Ground-state bootstrap of three planar rotors with gear-like coupling

The angles φⱼ have period 2π, and nⱼ = −i ∂/∂φⱼ has no cut-off. H = n₁² + 2n₂² + 2n₃² + V, with
  V = 4 cos φ₁ + 4 cos φ₂ + 4 cos φ₃ − 0.5 cos(2φ₁ + φ₂) − 0.5 cos(2φ₂ + φ₃).
Bound the ground energy E₀ on both sides.

Bounds, including derived ones, are rounded outwards (lower ones down, upper ones up). Gaps and growth factors come from the printed numbers.

The ground state is invariant under (φ₁, φ₂, φ₃) → (−φ₁, −φ₂, −φ₃). For an angle θ, write i[H, θ] = 2κm with [θ, m] = i, and V′ = i[m, V]. The stationarity of m sin tθ is the recursion 2κt⟨m cos tθ m⟩ = ⟨V′ sin tθ⟩ − ½κt³⟨cos tθ⟩. For instance, at t = 1:
  θ = 2φ₁ + φ₂: κ = 6, m = (n₁ + n₂)/3, V′ = (−8 sin φ₁ − 8 sin φ₂ + 3 sin(2φ₁ + φ₂) + 2 sin(2φ₂ + φ₃))/6
    ⟨m cos θ m⟩ = (3 − 8⟨cos 2φ₁⟩ − 8⟨cos(φ₁ + φ₂)⟩ − 36⟨cos(2φ₁ + φ₂)⟩ + 8⟨cos(3φ₁ + φ₂)⟩ + 8⟨cos(2φ₁ + 2φ₂)⟩ + 2⟨cos(2φ₁ − φ₂ − φ₃)⟩ − 3⟨cos(4φ₁ + 2φ₂)⟩ − 2⟨cos(2φ₁ + 3φ₂ + φ₃)⟩)/144
  θ = φ₁: κ = 1, m = n₁, V′ = −4 sin φ₁ + sin(2φ₁ + φ₂)
    ⟨m cos θ m⟩ = −1 − 0.25⟨cos φ₁⟩ + ⟨cos 2φ₁⟩ + 0.25⟨cos(φ₁ + φ₂)⟩ − 0.25⟨cos(3φ₁ + φ₂)⟩
  θ = 2φ₂ + φ₃: κ = 10, m = 0.4n₂ + 0.2n₃, V′ = −1.6 sin φ₂ − 0.8 sin φ₃ + 0.2 sin(2φ₁ + φ₂) + 0.5 sin(2φ₂ + φ₃)
    ⟨m cos θ m⟩ = (5 − 8⟨cos 2φ₂⟩ − 16⟨cos(φ₂ + φ₃)⟩ − 100⟨cos(2φ₂ + φ₃)⟩ + 2⟨cos(2φ₁ − φ₂ − φ₃)⟩ + 16⟨cos(3φ₂ + φ₃)⟩ + 8⟨cos(2φ₂ + 2φ₃)⟩ − 2⟨cos(2φ₁ + 3φ₂ + φ₃)⟩ − 5⟨cos(4φ₂ + 2φ₃)⟩)/400

For a real periodic F, H is the local energy ε = (H exp F)/exp F plus a positive form in the operators ∂ⱼ − ∂ⱼF. Take
  F = −1.22 cos φ₁ − 0.83 cos φ₂ − 0.84 cos φ₃ + 0.06 cos(2φ₁ + φ₂) + 0.04 cos(2φ₂ + φ₃)
  ∂₁F = 1.22 sin φ₁ − 0.12 sin(2φ₁ + φ₂)
  ∂₂F = 0.83 sin φ₂ − 0.06 sin(2φ₁ + φ₂) − 0.08 sin(2φ₂ + φ₃)
  ∂₃F = 0.84 sin φ₃ − 0.04 sin(2φ₂ + φ₃)
  ε = −2.1575 + 2.78 cos φ₁ + 2.34 cos φ₂ + 2.32 cos φ₃ + 0.8438 cos 2φ₁ + 0.1464 cos(φ₁ + φ₂) + 0.7561 cos 2φ₂ + 0.1328 cos(φ₂ + φ₃) + 0.7056 cos 2φ₃ − 0.14 cos(2φ₁ + φ₂) − 0.1 cos(2φ₂ + φ₃) − 0.1464 cos(3φ₁ + φ₂) − 0.0996 cos(2φ₁ + 2φ₂) − 0.0096 cos(2φ₁ − φ₂ − φ₃) − 0.1328 cos(3φ₂ + φ₃) − 0.0672 cos(2φ₂ + 2φ₃) + 0.0108 cos(4φ₁ + 2φ₂) + 0.0096 cos(2φ₁ + 3φ₂ + φ₃) + 0.008 cos(4φ₂ + 2φ₃)
A sum of squares proves ε ≥ −7.28, so E₀ ≥ −7.28.

At level L, an operator O combines products of up to L of V's exponentials, and of up to L − 1 with one nⱼ. Every state has ⟨O†O⟩ ≥ 0, and the ground state is stationary and has ⟨O†[H, O]⟩ ≥ 0 too. The least and greatest ⟨H⟩ that they allow bound E₀, by exactly checked semidefinite duals. The gap is from the lower bound to the best trial energy, relative to the zero-point energy, E₀ − min V ≈ 4.33.

L | operators | lower, from ⟨O†O⟩ alone | lower | upper | gap | seconds
1 | 14 | −7.17 | −7.07 | none | 0.092 | 0.1
2 | 86 | −6.708 | −6.6798 | −5.81 | 0.0014 | 34

Trial states give E₀ ≤ −6.661 (a product state) and E₀ ≤ −6.6736 (all |nⱼ| ≤ 9). With constraints left out at level 2:

restriction | lower | distance from the best trial energy grows by
no new operator uses 2φ₁ + φ₂ | −6.685 | ×1.8
no new operator uses 2φ₂ + φ₃ | −6.693 | ×3.1
no new operator uses φ₃ | −6.760 | ×14

The constraints bound other means too. The last two columns are uncertified.

mean of | certified at level 2, with ⟨H⟩ ≤ the trial energy | an optimum of ⟨O†O⟩ ≥ 0 at level 1 | product state
cos(2φ₁ + φ₂) | [−0.2731, −0.2647] | −0.27 | −0.30
cos(2φ₂ + φ₃) | [−0.1836, −0.1762] | −0.15 | −0.20
cos φ₁ | [−0.8045, −0.7992] | −0.80 | −0.80
cos φ₂ | [−0.723, −0.705] | −0.72 | −0.71

The mean of −0.5 cos(2φ₁ + φ₂) and of −0.5 cos(2φ₂ + φ₃) is provably positive, so those terms are frustrated. O = −sin φ₁ − 0.1 sin φ₂ has zero mean, ⟨O[H, O]⟩ ≤ 0.723 and ⟨O²⟩ ≥ 0.298, so E₁ − E₀ ≤ 2.427 (diagonalization gives 2.263). The harmonic approximation min V + ½Σω, with min V ≈ −11 and ω ≈ 1.23, 2.59, 3.97, gives −7.105, which is provably too low.